37 particles with the Coulomb repulsion 1/r in a periodic 2D cell

37 identical classical particles lie in a periodic cell of area 37, which is a 60° rhombus. They and their images interact by v(r) = 1/r, in a uniform neutralizing background. Enclose e₀, the least value of the energy per particle e.

Bounds, including the one on the difference from the infinite crystal, are rounded outwards (lower ones down, upper ones up) after allowing for numerical error, which can move even a round value. Gaps come from the printed bounds.

The edges are 6.536, 6.536, and the wave exp(2πik·x) with indices (n₁ n₂) has k² = q/32.043, where q = n₁² + n₂² − n₁n₂. Take Ewald's split v = s + w with s = erfc(√π r)/r, and let a hat denote the Fourier transform. Then e = b + ½ Σ s(r) + ½ Σ m ŵ(k). The first sum is over a particle's partners and images, averaged over particles, and the second over k ≠ 0, with m = |Σ exp(2πik·x)|²/1369. The constant is b = [−ŝ(0) − w(0)]/2 = −2. Both sums are nonnegative, so e₀ ≥ −2.0001.

A Bravais lattice fits if its reciprocal basis has integer indices with determinant ±37. The best found are:
basis | q | first three r (partners) | ½ Σ s | ½ Σ m ŵ | e, at most
(4 7) (3 −4) | 37, 37 | 1.075 (6), 1.861 (6), 2.149 (6) | 0.01974211 | 0.01974211 | −1.96051578
(1 6) (7 5) | 31, 39 | 0.984 (2), 1.103 (2), 1.158 (2) | 0.02226 | 0.02226 | −1.95548
(1 5) (8 3) | 21, 49 | 0.81 (2), 1.237 (2), 1.446 (2) | 0.05432 | 0.05432 | −1.8913
(5 3) (1 8) | 19, 57 | 0.77 (2), 1.334 (2), 1.38 (2) | 0.071 | 0.071 | −1.858
None of 304 numerical descents beats the first.

Following Delsarte and Yudin, move a function g(x) = Σ g_k cos(2πk·x)/37 from the first sum to the second. Both stay nonnegative if g lies below s summed over images and g_k ≥ −ŵ(k), and the bound rises by [g₀ − g(0)]/2. Linear programs find g, and Taylor bounds on boxes prove the inequality. Gaps are relative to the 0.0395 between b and the upper bound. Unused waves have g_k = 0, so their ½ Σ m ŵ is dropped, which is listed for the best trial on the same scale. The relaxed (dual) optimum can give an unused wave an impossible m ≤ −0.002, and the first with k² < 5.5 is named.
q up to | waves | lower bound | gap | dropped | violated | seconds
9 | 36 | −1.9962 | 90% | 50% | m(4 2) = −0.24 | 0.2
21 | 84 | −1.9825 | 56% | 50% | m(5 5) = −0.35 | 0.2
31 | 120 | −1.9808 | 51% | 50% | m(7 7) = −0.061 | 0.1
67 | 252 | −1.960770 | 0.64% | under 0.1% | m(9 8) = −0.12 | 0.5 (second of two passes)
103 | 378 | −1.96052096 | 0.013% | under 0.1% | – | 0.8 (second of two passes)
157 | 582 | −1.96051599 | 0.00053% | under 0.1% | – | 0.6 (second of two passes)
So −1.96051599 ≤ e₀ ≤ −1.96051578. The smallest gaps also reflect the solver's tolerance, which tightens from row to row.

Some waves of the best certificate, with m averaged over those related by symmetry (uncertified; 0 means zero within the solvers' tolerance):
indices | number | q | k | ŵ | ŵ + g_k | m, relaxed | m, trial
(1 1) | 6 | 1 | 0.177 | 3.72 | 3.75 | 0 | 0
(2 1) | 6 | 3 | 0.306 | 1.45 | 1.46 | 0 | 0
(2 2) | 6 | 4 | 0.353 | 1.06 | 1.07 | 0 | 0
(4 2) | 6 | 12 | 0.612 | 0.204 | 0.182 | 0 | 0
(4 3) | 12 | 13 | 0.637 | 0.173 | 0.149 | 0 | 0
(4 4) | 6 | 16 | 0.707 | 0.108 | 0.0833 | 0 | 0
(5 3) | 12 | 19 | 0.770 | 0.0696 | 0.0451 | 0 | 0
(5 4) | 12 | 21 | 0.810 | 0.0524 | 0.0292 | 0 | 0
(5 5) | 6 | 25 | 0.883 | 0.0304 | 0.0113 | 0 | 0
(6 3) | 6 | 27 | 0.918 | 0.0233 | 0.00601 | 0 | 0
(6 4) | 12 | 28 | 0.935 | 0.0205 | 0.00437 | 0 | 0
(6 5) | 12 | 31 | 0.984 | 0.0139 | 0.0010 | 0 | 0
(6 6) | 6 | 36 | 1.060 | 0.00744 | 1.5×10⁻⁷ | 0 | 0
(7 4) | 12 | 37 | 1.075 | 0.00658 | 0 | 0.50 | 0.50
(7 5) | 12 | 39 | 1.103 | 0.00515 | 2.8×10⁻⁷ | 0 | 0
(7 6) | 12 | 43 | 1.158 | 0.00318 | 0.00045 | 0 | 0
(8 4) | 6 | 48 | 1.224 | 0.00176 | 0.0011 | 0 | 0
(7 7) | 6 | 49 | 1.237 | 0.00157 | 0.0015 | 0 | 0
(8 5) | 12 | 49 | 1.237 | 0.00157 | 0.0014 | 0 | 0
(8 6) | 12 | 52 | 1.274 | 0.00110 | 0.0017 | 0 | 0

The infinite triangular crystal has e = −1.960515789. The trial matches that, and nothing in this cell is more than 2.1×10⁻⁷ lower.